Ground-state bootstrap of three planar rotors with dipole-like coupling

The angles φⱼ have period 2π, and nⱼ = −i ∂/∂φⱼ has no cut-off. H = 2n₁² + n₂² + n₃² + V, with
  V = −4 cos 2φ₁ − 6 cos(φ₁ + φ₃) − 2 cos(φ₁ − φ₃) − 6 cos(φ₂ + φ₃) − 2 cos(φ₂ − φ₃) − cos 2φ₃.
Bound the ground energy E₀ on both sides.

Bounds are rounded outwards (lower ones down, upper ones up). Gaps and growth factors come from the printed numbers.

The ground state is invariant under (φ₁, φ₂, φ₃) → (−φ₁, −φ₂, −φ₃) and (φ₁, φ₂, φ₃) → (φ₁ + π, φ₂ + π, φ₃ + π). For an angle θ, write i[H, θ] = 2κm with [θ, m] = i, and V′ = i[m, V]. The stationarity of m sin tθ is the recursion 2κt⟨m cos tθ m⟩ = ⟨V′ sin tθ⟩ − ½κt³⟨cos tθ⟩. For instance, at t = 1:
  θ = 2φ₁: κ = 8, m = 0.5n₁, V′ = 4 sin 2φ₁ + 3 sin(φ₁ + φ₃) + sin(φ₁ − φ₃)
    ⟨m cos θ m⟩ = (4 − 8⟨cos 2φ₁⟩ + ⟨cos(φ₁ + φ₃)⟩ + 3⟨cos(φ₁ − φ₃)⟩ − 4⟨cos 4φ₁⟩ − 3⟨cos(3φ₁ + φ₃)⟩ − ⟨cos(3φ₁ − φ₃)⟩)/32
  θ = φ₁ + φ₃: κ = 3, m = (2n₁ + n₃)/3, V′ = (16 sin 2φ₁ + 18 sin(φ₁ + φ₃) + 2 sin(φ₁ − φ₃) + 6 sin(φ₂ + φ₃) − 2 sin(φ₂ − φ₃) + 2 sin 2φ₃)/3
    ⟨m cos θ m⟩ = (18 − 2⟨cos 2φ₁⟩ + 2⟨cos(φ₁ + φ₂)⟩ − 9⟨cos(φ₁ + φ₃)⟩ + 18⟨cos(φ₁ − φ₃)⟩ + 6⟨cos(φ₁ − φ₂)⟩ + 2⟨cos 2φ₃⟩ − 16⟨cos(3φ₁ + φ₃)⟩ − 18⟨cos(2φ₁ + 2φ₃)⟩ − 6⟨cos(φ₁ + φ₂ + 2φ₃)⟩ − 2⟨cos(φ₁ + 3φ₃)⟩ − 2⟨cos(φ₁ − φ₂ + 2φ₃)⟩)/36

For a real periodic F, H is the local energy ε = (H exp F)/exp F plus a positive form in the operators ∂ⱼ − ∂ⱼF. Take
  F = 0.2 cos 2φ₁ + 0.8 cos(φ₁ + φ₃) + 0.6 cos(φ₁ − φ₃) + cos(φ₂ + φ₃) + 0.6 cos(φ₂ − φ₃) − 0.1 cos 2φ₃
  ∂₁F = −0.4 sin 2φ₁ − 0.8 sin(φ₁ + φ₃) − 0.6 sin(φ₁ − φ₃)
  ∂₂F = −sin(φ₂ + φ₃) − 0.6 sin(φ₂ − φ₃)
  ∂₃F = −0.8 sin(φ₁ + φ₃) + 0.6 sin(φ₁ − φ₃) − sin(φ₂ + φ₃) + 0.6 sin(φ₂ − φ₃) + 0.2 sin 2φ₃
  ε = −3.04 − 1.92 cos 2φ₁ − 1.08 cos(φ₁ + φ₂) − 3.96 cos(φ₁ + φ₃) − 0.68 cos(φ₁ − φ₃) − 1.16 cos(φ₁ − φ₂) − 3.88 cos(φ₂ + φ₃) − 0.6 cos(φ₂ − φ₃) − 1.88 cos 2φ₃ + 0.16 cos 4φ₁ + 0.64 cos(3φ₁ + φ₃) + 0.48 cos(3φ₁ − φ₃) + 0.96 cos(2φ₁ + 2φ₃) + 0.54 cos(2φ₁ − 2φ₃) + 0.8 cos(φ₁ + φ₂ + 2φ₃) + 0.36 cos(φ₁ + φ₂ − 2φ₃) − 0.16 cos(φ₁ + 3φ₃) − 0.12 cos(φ₁ − 3φ₃) + 0.48 cos(φ₁ − φ₂ + 2φ₃) + 0.6 cos(φ₁ − φ₂ − 2φ₃) + cos(2φ₂ + 2φ₃) + 0.36 cos(2φ₂ − 2φ₃) − 0.2 cos(φ₂ + 3φ₃) − 0.12 cos(φ₂ − 3φ₃) + 0.02 cos 4φ₃
A sum of squares proves ε ≥ −13.1, so E₀ ≥ −13.1.

At level L, an operator O combines products of up to L of V's exponentials, and of up to L − 1 with one nⱼ. Every state has ⟨O†O⟩ ≥ 0, and the ground state is stationary and has ⟨O†[H, O]⟩ ≥ 0 too. The least and greatest ⟨H⟩ that they allow bound E₀, by exactly checked semidefinite duals. The gap is from the lower bound to the best trial energy, relative to the zero-point energy, E₀ − min V ≈ 9.23.

L | operators | lower, from ⟨O†O⟩ alone | lower | upper | gap | seconds
1 | 16 | −12.57 | −12.41 | none | 0.069 | 0.2
2 | 98 | −11.798 | −11.7761 | −8.51 | 7.0×10⁻⁴ | 43

Trial states give E₀ ≤ −11.66 (a product state) and E₀ ≤ −11.7696 (all |nⱼ| ≤ 9). With constraints left out at level 2:

restriction | lower | distance from the best trial energy grows by
only multiples of one term's angle | −11.784 | ×2.2
no new operator uses 2φ₁ | −11.7796 | ×1.5
no new operator uses 2φ₃ | −11.7794 | ×1.5

The constraints bound other means too. The last two columns are uncertified.

mean of | certified at level 2, with ⟨H⟩ ≤ the trial energy | an optimum of ⟨O†O⟩ ≥ 0 at level 1 | product state
cos(φ₁ − φ₃) | [0.7774, 0.7816] | 0.78 | 0.81
cos(φ₁ + φ₃) | [0.8174, 0.8201] | 0.82 | 0.81
cos(φ₂ − φ₃) | [0.7495, 0.7543] | 0.75 | 0.79
cos(φ₂ + φ₃) | [0.8162, 0.8186] | 0.82 | 0.79

Second-order perturbation theory gives −17.79, which is provably too low. The harmonic approximation min V + ½Σω, with min V ≈ −21 and ω ≈ 3.67, 6.35, 9.91, gives −11.035, which is provably too high.